Band minimum with Rashba spin–orbit coupling and a Zeeman term, in a centred rectangular lattice with plane group c2mm

A spin-½ particle in the infinite plane has H = p² + p₁σy − p₂σx + 0.6 σz + V, where p₁ and p₂ are the components of −i∇ along ∇x and across it (on the side of ∇y), and

V = −1.5 C₁ + 0.4 C₂
C₁ = cos x cos y
C₂ = cos 2y

The coordinates are the phases bᵢ·r of the conventional cell's reciprocal basis, so ∇² = ∂x² + 1.5∂y², with energies in units of ħ²b₁²/2m. Reciprocal vectors G = (h, j) have integer entries with h + j even, and |G|² = h² + 1.5j². Bound its least energy E₁ over all Bloch vectors.

Bounds are rounded outwards (lower ones down, upper ones up), and squared distances are rounded up. Percentages come from the printed numbers.

Term by term V ≥ −(1.5×1 + 0.4×1) = −1.9, and subdividing the cell proves V ≥ v = −1.11. First bound E₀, the least energy of p² + V, whose eigenfunction is positive and so fully symmetric.

function | t = p² | mean square
f₁ = 1 | 0 | 1
f₂ = cos x cos y | 2.5 | 1/4
f₃ = cos 2x | 4 | 1/2
f₄ = cos 2y | 6 | 1/2
f₅ = cos 2x cos 2y | 10 | 1/4
f₆ = cos x cos 3y | 14.5 | 1/4

C₁f₁ = f₂
C₂f₁ = f₄
Vf₁ = −1.5 f₂ + 0.4 f₄
C₁f₂ = (1/4) f₁ + (1/4) f₃ + (1/4) f₄ + (1/4) f₅
C₂f₂ = (1/2) f₂ + (1/2) f₆
Vf₂ = −0.375 f₁ + 0.2 f₂ − 0.375 f₃ − 0.375 f₄ − 0.375 f₅ + 0.2 f₆

Orthogonal to f₁ and f₂, p² + V ≥ t + v ≥ 4 − 1.11 = 2.89. So E = −0.206 is a lower bound if the Schur complement of p² + V − E on f₁ and f₂ is nonnegative. Each other function lowers that by at most the product of its couplings over t + v − E, which leaves [[a, b], [b, c]], with
a = 0.206 − 0.08/5.096 ≥ 0.1903
c = 0.7265 − 0.0703125/3.096 − 0.0703125/5.096 − (9/256)/9.096 − 0.01/13.596 ≥ 0.6853
|b| = |−0.375 + 0.075/5.096| ≤ 0.3603
As a > 0 and ac ≥ b², E₀ ≥ −0.206. From above, f₁ + u f₂ has energy (−0.75 u + 0.675 u²)/(1 + 0.25 u²), and u = 0.52 gives E₀ ≤ −0.194. More functions give −0.2028 ≤ E₀ ≤ −0.2027.

Without V the least energy is min [p² − √(p² + 0.36)] = −0.6, so E₁ ≥ −1.710. Multiplying the minimizing spinor plane wave by that eigenfunction gives E₁ ≤ E₀ − 0.6 ≤ −0.802. Completing squares, H = (p₁ + 0.5σy)² + (p₂ − 0.5σx)² − 0.5 + 0.6σz + V. A gauge field, even a matrix one, can't bring the kinetic energy below that of the spinor's modulus, so this diamagnetic inequality gives E₁ ≥ E₀ − 0.5 − 0.6 ≥ −1.303. Or give a share s of p² to the spin terms and the rest to V, and add the two parts' least energies. These rows include the best of s = 0.1, 0.2, …, 0.9:

s | spin part ≥ | lattice part ≥ | E₁ ≥
0.3 | −0.942 | −0.270 | −1.212
0.5 | −0.680 | −0.343 | −1.023
0.7 | −0.610 | −0.467 | −1.077

V's symmetries, with the spin turned to match and time reversed for each reflection, leave 1/4 of the zone, a quadrilateral with corners Γ = (0, 0), (1, 0), (1, 1/6) and (0, 5/6). Keep 82 spinor waves, and use H ≥ p² − |p| − 1.71 on the rest, with |p| ≥ |G| − max |k|, in a Schur complement at energy 1.1, to get a lower matrix. Cut the domain into cells, and let μ be the lower matrix's least eigenvalue at k, which is at most the lowest band there. For any point c, μ − |k − c|² is concave in k, so its least value at the corners bounds the whole cell. With rounded entries, eight triangles give E₁ ≥ −0.975:

corners | μ there | c | squared distance to c | least difference
Γ, (1/4, 1/4), (0, 5/12) | −0.858, −0.831, −0.810 | (0, 0.17) | 0.044, 0.073, 0.092 | −0.904
Γ, (1/2, 0), (1/2, 1/12) | −0.858, −0.805, −0.803 | (0.2, 0.03) | 0.042, 0.092, 0.095 | −0.900
Γ, (1/2, 1/12), (1/2, 1/2) | −0.858, −0.803, −0.764 | (0.21, 0.21) | 0.111, 0.109, 0.211 | −0.975
(0, 5/12), (1/2, 1/2), (0, 5/6) | −0.810, −0.764, −0.659 | (0.19, 0.5) | 0.047, 0.097, 0.203 | −0.862
(1/4, 1/4), (1/2, 1/2), (0, 5/12) | −0.831, −0.764, −0.810 | (0.22, 0.39) | 0.031, 0.097, 0.050 | −0.862
(1/2, 0), (1, 0), (1/2, 1/12) | −0.805, −0.635, −0.803 | (0.58, 0.03) | 0.008, 0.178, 0.011 | −0.814
(1/2, 1/12), (1, 0), (1, 1/6) | −0.803, −0.635, −0.659 | (0.61, 0.1) | 0.013, 0.168, 0.159 | −0.818
(1/2, 1/12), (1, 1/6), (1/2, 1/2) | −0.803, −0.659, −0.764 | (0.57, 0.26) | 0.052, 0.198, 0.092 | −0.857

Ritz's value at Γ gives E₁ ≤ −0.857642. The slack is the distance to the best upper bound, as a share of E₀ − E₁ ≈ 0.655. Now bisect the worst cell repeatedly, each half keeping its parent's bound if that is better. Here the corner values and distances aren't rounded.

method | E₁ ≥ | slack | time
diamagnetic | −1.303 | 68% | –
sharing, s = 0.5 | −1.023 | 25% | –
two triangles | −1.142 | 43% | 8 ms
eight triangles | −0.971 | 17% | 44 ms
30 triangles | −0.85841 | 0.12% | 0.2 s
120 triangles | −0.857643 | 0.00015% | 0.8 s

So −0.857643 ≤ E₁ ≤ −0.857642. The spin terms gain between 1.09 and 1.10 times what they do without V. At other couplings:

spin–orbit terms times | E₀ − E₁ | without V | a near-best k
0.5 | [0.611, 0.612] | 0.600 | (0, 0)
1 | [0.654, 0.655] | 0.600 | (0, 0)
1.5 | [0.901, 0.902] | 0.723 | (0.03, 0.71)